The best order of 5 unequal screened charges in a linear harmonic trap

5 classical particles move on the x axis: 2 of kind A (charge q = 3, trap energy x²), 2 of kind B (charge q = 3, trap energy 1.5x²) and 1 of kind C (charge q = 4, trap energy 2x²). A pair at distance r adds qq′ exp(−r)/r. Find the order in the ground state, and enclose its energy E₀.

Bounds, including the cost of other orders, are rounded outwards (lower ones down, upper ones up), and the closest rival's energy down and its slack up. Percentages come from the printed bounds.

Clusters first. Write each trap energy as kx²/2. The k total 14, so Lagrange's identity bounds the trap energy below by Σ_pairs kk′r²/28, and each pair can be minimized alone.
pair | number | energy | best r | minimum
AA | 1 | (1/7)r² + 9 exp(−r)/r | 2.223 | 1.1444
AB | 4 | (3/14)r² + 9 exp(−r)/r | 2.03 | 1.4653
AC | 2 | (2/7)r² + 12 exp(−r)/r | 2.03 | 1.9538
BB | 1 | (9/28)r² + 9 exp(−r)/r | 1.846 | 1.8650
BC | 2 | (3/7)r² + 12 exp(−r)/r | 1.846 | 2.4867
So E₀ ≥ 17.75. The sum of a triple's three such pair energies has the minimum (certified as below) ABA 4.912 (×2), ACA 5.961 (×1), ABB 5.935 (×2), ACB 7.154 (×4), BCB 8.541 (×1). Each pair lies in 3 triples, and dividing the total by 3 gives E₀ ≥ 21.60. The 5 clusters of 4, divided by 3, give 24.94.

In a fixed order each pair energy is convex in x′ − x, so it lies above its tangent at trial positions, a constant force qq′ e⁻ʳ(1 + r)/r². The particles then decouple. With G the net force on one from the others, minimizing kx²/2 − Gx gives E ≥ E_trial − Σ (kx − G)²/(2k) for that whole order. Take ABCBA at −2.35, −1.12, 0, 1.12, 2.35. For each later particle, a row gives the distance, the pair energy and the force on that particle.
A₁ | 1.23, 2.1387, 3.878 | 2.35, 0.487, 0.694 | 3.47, 0.0807, 0.104 | 4.7, 0.0174, 0.021
B₂ | 1.12, 3.4959, 6.617 | 2.24, 0.4277, 0.619 | 3.47, 0.0807, 0.104
C₃ | 1.12, 3.4959, 6.617 | 2.35, 0.487, 0.694
B₄ | 1.23, 2.1387, 3.878
particle | G | kx | slack
A₁ | −4.697 | −4.7 | 2.3×10⁻⁶
B₂ | −3.462 | −3.36 | 0.0017
C₃ | 0 | 0 | 0
B₄ | 3.462 | 3.36 | 0.0017
A₅ | 4.697 | 4.7 | 2.3×10⁻⁶
The rows' pair energies sum to 2.7238 + 4.0043 + 3.9829 + 2.1387, and the trap adds 14.8082. The minimum for ABCBA is therefore in [27.6544, 27.6580].

trial for ABCBA | lower | upper | gap/E₀
equal spacing 1.2 from −2.4, matched to the equilibrium | 26.86 | 27.79 | 3.4%
equilibrium rounded to 0.1 | 27.10 | 27.72 | 2.2%
equilibrium rounded to 0.01 | 27.6544 | 27.6580 | 0.013%
equilibrium rounded to 0.001 | 27.657416 | 27.657479 | 0.00023%
Measured from the final upper bound, the cluster bounds leave 36%, 22% and 9.8%.

The closest rival, ABBCA, taken at −2.37, −1.15, −0.13, 0.98, 2.32, has the unbalanced forces −0.026, 0.024, 0.091, −0.095, 0.027, so it can't go below its energy less its slack, 27.834 − 0.003 = 27.831. Certifying all 16 orders (up to reflection) at their equilibria, in interval arithmetic, took 0.03 s.
rank | order | spacings | E, at least
1 | ABCBA | 1.23, 1.12, 1.12, 1.23 | 27.657472
2 | ABBCA | 1.22, 1.02, 1.11, 1.34 | 27.834
3 | AACBB | 1.19, 1.15, 1.10, 1.12 | 29.24
4 | AABCB | 1.18, 1.04, 1.09, 1.22 | 29.32
5 | ABCAB | 1.22, 1.11, 1.11, 1.09 | 29.57
6 | ACBAB | 1.34, 1.10, 1.01, 1.08 | 29.76
7 | AABBC | 1.18, 1.04, 0.99, 1.17 | 29.81
8 | ABACB | 1.21, 1.00, 1.08, 1.22 | 30.15
9 | ACABB | 1.33, 1.08, 0.98, 1.10 | 30.29
10 | ABBAC | 1.21, 1.00, 0.99, 1.14 | 30.42
11 | ABABC | 1.20, 0.99, 0.98, 1.16 | 30.65
12 | BACAB | 1.08, 1.10, 1.10, 1.08 | 31.53
13 | BAACB | 1.06, 0.99, 1.07, 1.21 | 32.18
14 | BABAC | 1.07, 0.99, 0.98, 1.13 | 32.41
15 | BAABC | 1.06, 0.98, 0.97, 1.15 | 32.69
16 | BBAAC | 1.09, 0.97, 0.97, 1.12 | 33.01
The first equilibrium's energy is at most 27.657473. So 27.657472 ≤ E₀ ≤ 27.657473, and the ground state is ABCBA. Any inequivalent order costs at least 0.17 more, about 0.61% of E₀.